A bulk exciton with Rashba coupling in both bands

In effective atomic units, H = ½p² + 0.75(σ_xp_y − σ_yp_x) − 0.1(τ_xp_y − τ_yp_x) − 1/r describes the relative motion at zero total momentum, with Pauli matrices σ and τ for the two carriers and no exchange. Enclose E, the lowest level with J_z = L_z + (σ_z + τ_z)/2 = 1 and even parity in z, in the 3D continuum.

Bounds are rounded outwards (lower ones down, upper ones up), and each ε up to which W ≥ 0 is proved is rounded down. Gaps and percentages come from the printed numbers.

Without the attraction, H₀ has the lowest band ½p² − √((0.85p_y)² + (0.85p_x)²). Its minimum is at |p| = 0.85, where the energy is E₀ = −0.85²/2 = −0.36125.

Absorbing the coupling into a matrix gauge field costs at most (0.7225 + 0.7225)/2, so the diamagnetic inequality gives E ≥ −0.5 − 0.7225 = −1.2225. Giving 0.27p² to the attraction puts its lowest level in this sector, n = 1, at −0.5/0.54. Then the band of H₀ − 0.27p² starts at −0.85²/0.92 = −289/368. Together, E ≥ −1.7113. From above, the trial function e^(−λr) with nℓ, m, spin = 1s, 0, ↑↑ has ⟨H⟩ = 0.5λ² − λ, and λ = 1 gives E ≤ −0.5.

To prove E ≥ ε, show that H − ε has no negative eigenvalue. For a share t of the kinetic energy, write H − ε = [t(p² + λ²)/2 − 1/r] + W. The bracket is diagonal in the Sturmians, which are Coulomb functions with the common exponent λ and ⟨1/r⟩ = 1. Its entries are tλn − 1, with n = radial nodes + ℓ + 1, so only the first few are negative. If W ≥ 0, then W ≥ WP(PWP)⁻¹PW for any projector P (Aronszajn), and with P on a few Sturmians that leaves a finite matrix. For one function φ, with w = ⟨s, Wφ⟩ on each Sturmian s, the determinant changes sign, so that one negative eigenvalue is lifted, if ⟨φ, Wφ⟩ + Σw²/(tλn − 1) < 0. Sturmians left out of a table have w = 0.

Take t = 0.46, λ = 1.5 and ε = −1.2. Then the band of H₀ − 0.23p² starts at −0.85²/1.08 = −289/432. That is at least ε + tλ²/2 = −0.6825, so W ≥ 0. For the single Sturmian φ with nℓ, m, spin = 1s, 0, ↑↑,
  Wφ = [0.81/r + 0.075 + 0.75(σ_xp_y − σ_yp_x) − 0.1(τ_xp_y − τ_yp_x)]φ.
The table has each operator's element between s and φ at λ = 1. By scaling, w is their sum with the weights 0.075/1.5 = 0.05, 0.75 and −0.1, plus 0.81 for s = φ.
s (nℓ, m, spin) | overlap | σ_xp_y − σ_yp_x | τ_xp_y − τ_yp_x | w | tλn − 1 | w²/(tλn − 1)
1s, 0, ↑↑ | 1 | 0 | 0 | 0.8600 | −0.31 | −2.386
2s, 0, ↑↑ | −√2/2 | 0 | 0 | −0.03536 | 0.38 | 0.0033
2p, 1, ↑↓ | 0 | 0 | −1 | 0.1000 | 0.38 | 0.02632
2p, 1, ↓↑ | 0 | −1 | 0 | −0.7500 | 0.38 | 1.480
The last column and ⟨φ, Wφ⟩ = 0.8600 add up to −0.016 < 0. That lifts the bracket's only negative entry, so E ≥ −1.2.

A mixture φ = Σ c·s does better, at t = 0.44, λ = 1.3 and ε = −1.034. Then the band of H₀ − 0.22p² starts at −0.85²/1.12 = −289/448. That covers ε + tλ²/2 = −0.6622. With ⟨X⟩ for ⟨s, Xφ⟩ at λ = 1.3,
  w = ⟨s, Wφ⟩ = 0.728·n·c + 0.189⟨1⟩ + 0.75⟨σ_xp_y − σ_yp_x⟩ − 0.1⟨τ_xp_y − τ_yp_x⟩.
s (nℓ, m, spin) | c | ⟨1⟩ | ⟨σ_xp_y − σ_yp_x⟩ | ⟨τ_xp_y − τ_yp_x⟩ | w | tλn − 1 | w²/(tλn − 1)
1s, 0, ↑↑ | 20 | 14.841 | −8.0000 | 1.0000 | 11.265 | −0.428 | −296.50
2s, 0, ↑↑ | 1 | −9.3401 | 0 | 0 | −0.30928 | 0.144 | 0.664
2p, 1, ↑↓ | −1 | −1.53846 | 0 | −20.0000 | 0.25323 | 0.144 | 0.445
2p, 1, ↓↑ | 8 | 12.308 | −20.000 | 0 | −1.0258 | 0.144 | 7.3074
3s, 0, ↑↑ | 0 | −0.94211 | 4.6188 | −0.57735 | 3.3438 | 0.716 | 15.616
3p, 1, ↑↓ | 0 | 0.76923 | 0 | −1.4142 | 0.28680 | 0.716 | 0.115
3p, 1, ↓↑ | 0 | −6.1538 | −1.4142 | 0 | −2.2237 | 0.716 | 6.9062
3d, 2, ↓↓ | 0 | 0 | 2.0000 | −16.000 | 3.1000 | 0.716 | 13.422
3d, 0, ↑↑ | 0 | 0 | −6.5320 | 0.81650 | −4.9807 | 0.716 | 34.647
Here Σ cw = 216.5 and the last column sums to −217.4. Their total is negative, so E ≥ −1.034.

Now P takes all Sturmians with n ≤ N. The upper bound is Rayleigh–Ritz's in the same shells, with its own λ, and both are checked in interval arithmetic.
N | functions | λ | t | lower | upper | gap/binding | seconds, given λ
1 | 1 | 1.5 | 0.46 | −1.20 | −0.50 | 1.2 | 0.008
2 | 4 | 1.4 | 0.41 | −1.016 | −0.898 | 0.19 | 0.007
3 | 9 | 1.4 | 0.39 | −0.9767 | −0.954 | 0.037 | 0.008
5 | 25 | 1.4 | 0.386 | −0.96785 | −0.96725 | 9.9e-4 | 0.01
7 | 49 | 1.4 | 0.386 | −0.9676408 | −0.9676274 | 2.2e-5 | 0.02
10 | 100 | 1.4 | 0.38 | −0.967636497 | −0.967636454 | 7.1e-8 | 0.02
The binding energy obeys 0.606386454 ≤ E₀ − E ≤ 0.606386497, and relative gaps use its lower end. The earlier lower bounds fall short of the best upper one by 42% (diamagnetic inequality), 123% (shared kinetic energy), 38% (one-function projection) and 11% (mixture).

Perturbation theory from −1/2 adds −0.5725 (ℓ = 1) at second order. Its total, −1.073, is below the best lower bound by 17% of the binding energy.

Keeping only the lowest angular momenta, at N = 7 and the same λ, with t searched afresh:
max ℓ | its weight in ψ at N = 10 (uncertified) | lower | upper
0 | 0.6047 | −1.19 | −0.49
1 | 0.3320 | −1.009 | −0.913
2 | 0.0547 | −0.9745 | −0.9593
3 | 0.0073 | −0.96855 | −0.9662
4 | 0.0012 | −0.96777 | −0.96744

At N = 7 and λ = 1.4, a small t leaves more Sturmians with tλn < 1, and a large t makes W ≥ 0 fail sooner:
t | 1/(tλ) | W ≥ 0 is proved up to ε = | lower
0.04 | 17.9 | −0.4156 | none found
0.1 | 7.14 | −0.4994 | −0.96825
0.2 | 3.57 | −0.6476 | −0.967674
0.386 | 1.85 | −0.9667 | −0.9676408
0.69 | 1.04 | −1.8416 | −1.842

The best Ritz function's moments (uncertified), with the first trial's in brackets, are ⟨1/r⟩ ≈ 1.09 (1.00), ⟨r⟩ ≈ 1.35 (1.50), ⟨σ_xp_y − σ_yp_x⟩ ≈ −1.06 (0), ⟨τ_xp_y − τ_yp_x⟩ ≈ 0.553 (0), ⟨σ_z⟩ ≈ 0.339 (1.00) and ⟨σ·τ⟩ ≈ −0.0928 (1.00).

Other levels, bounded the same way:
sector | level | lower | upper | level − E ≥ | ≤
J_z = 0, even mirror parity, even in z | 1 | −0.84128 | −0.84127 | 0.12635 | 0.12637
J_z = 0, odd mirror parity, even in z | 1 | −1.04546 | −1.04545 | −0.07783 | −0.07781
J_z = 2, even in z | 1 | −0.64157 | −0.64155 | 0.32606 | 0.32609

Varying a factor on the coupling:
factor | E₀ | binding at least | at most
0.3 | −0.03251 | 0.51705 | 0.51706
0.7 | −0.1770 | 0.56707 | 0.56713
1 | −0.36125 | 0.60638 | 0.60639
1.4 | −0.7081 | 0.65572 | 0.65574